A particle in a convex heptagon

The vertices are A(1, 0), B(8, 0), C(9, 2), D(6, 4), E(4, 4), F(1, 3) and G(0, 1). Bound the lowest eigenvalue λ of the continuum −∇² with hard walls.

Bounds are rounded outwards (lower ones down, upper ones up), and mean energies are rounded up. Gaps and errors come from the printed bounds.

Each side has a linear function d that vanishes on it, and a point's distance from it is d/|∇d|.

side | function | length | value at (5, 2) | length/distance
AB | d₁ = y | 7 | 2 | 7/2
BC | d₂ = y + 16 − 2x | √5 | 8 | 5/8
CD | d₃ = 24 − 2x − 3y | √13 | 8 | 13/8
DE | d₄ = 4 − y | 2 | 2 | 1
EF | d₅ = x + 8 − 3y | √10 | 7 | 10/7
FG | d₆ = 2x + 1 − y | √5 | 9 | 5/9
GA | d₇ = x + y − 1 | √2 | 6 | 1/3

The area is S = 28, the perimeter P = 21.654, and the last column adds up to Q = 9.0675. As d₁ + d₄ = 4, the inradius is R ≤ 4/(1 + 1) ≤ 2.000. With j = 2.4048255… the first zero of J₀, the classical inequalities for convex regions give:

name | inequality | bound
Hersch | λ ≥ (π/2R)² | 0.6168
Makai | λ ≥ (πP/4S)² | 0.3689
Faber–Krahn | λ ≥ πj²/S | 0.6488
Pólya–Szegő | λ ≤ j²Q/2S | 0.9365
Pólya | λ ≤ (πP/2S)² | 1.476

Next, |∇ψ|² = (∂yψ)² + (∂xψ)². The longest chords in these directions are 4×(0, 1) (between E and (4, 0)) and (17/2)×(1, 0) (between G and (17/2, 1)). On a chord t×v, the squared derivative along v costs at least π²/t², so λ ≥ π²(1/16 + 4/289) ≥ 0.7534.

Barta's bound is the infimum of −∇²φ/φ for a positive φ. With φ = d₁^0.7 d₂^0.6 d₃^0.3 d₄^0.7 d₅^0.3 d₆^0.4 d₇^0.4 that ratio is

0.21/d₁² + 1.2/d₂² + 2.73/d₃² + 0.21/d₄² + 2.1/d₅² + 1.2/d₆² + 0.48/d₇² − 0.84/(d₁d₂) + 1.26/(d₁d₃) + 0.98/(d₁d₄) + 1.26/(d₁d₅) + 0.56/(d₁d₆) − 0.56/(d₁d₇) − 0.36/(d₂d₃) + 0.84/(d₂d₄) + 1.8/(d₂d₅) + 2.4/(d₂d₆) + 0.48/(d₂d₇) − 1.26/(d₃d₄) − 1.26/(d₃d₅) + 0.24/(d₃d₆) + 1.2/(d₃d₇) − 1.26/(d₄d₅) − 0.56/(d₄d₆) + 0.56/(d₄d₇) − 1.2/(d₅d₆) + 0.48/(d₅d₇) − 0.32/(d₆d₇).

Exact Bernstein coefficients on 15 triangles show it to be at least 0.531. At (4.5, 2.3), where d = (2.3, 9.3, 8.1, 1.7, 5.6, 7.7, 5.8), it is 0.5327. This bound is below Faber–Krahn's.

Crouzeix–Raviart elements prove λ₂ ≥ 1.43, so Temple's bound is mean − variance/(1.43 − mean). The trial states are d₁d₂d₃d₄d₅d₆d₇ times a polynomial. The mean energy and variance below belong to the polynomial that is best for Temple, and Rayleigh's upper bound has its own.

degree | terms | mean | variance | Temple | Rayleigh | gap/Rayleigh | time
0 | 1 | 1.141 | 0.689 | no bound | 1.141 | – | 7 ms
1 | 3 | 0.9954 | 0.3763 | 0.1295 | 0.9644 | 87% | 8 ms
2 | 6 | 0.9577 | 0.3555 | 0.2050 | 0.9103 | 77% | 10 ms
4 | 15 | 0.9472 | 0.29827 | 0.3294 | 0.8740 | 62% | 20 ms
6 | 28 | 0.9322 | 0.25295 | 0.4240 | 0.8643 | 51% | 30 ms
8 | 45 | 0.9165 | 0.2114 | 0.5048 | 0.8615 | 41% | 50 ms

Lehmann–Goerisch with 926 quintic finite-element functions gives 0.8594033 ≤ λ ≤ 0.8594043. Measured from the latter, Temple's error at degree 8 is about 170 times Rayleigh's. At E, with 161.6°, ψ grows as r^1.11, but these polynomials as r².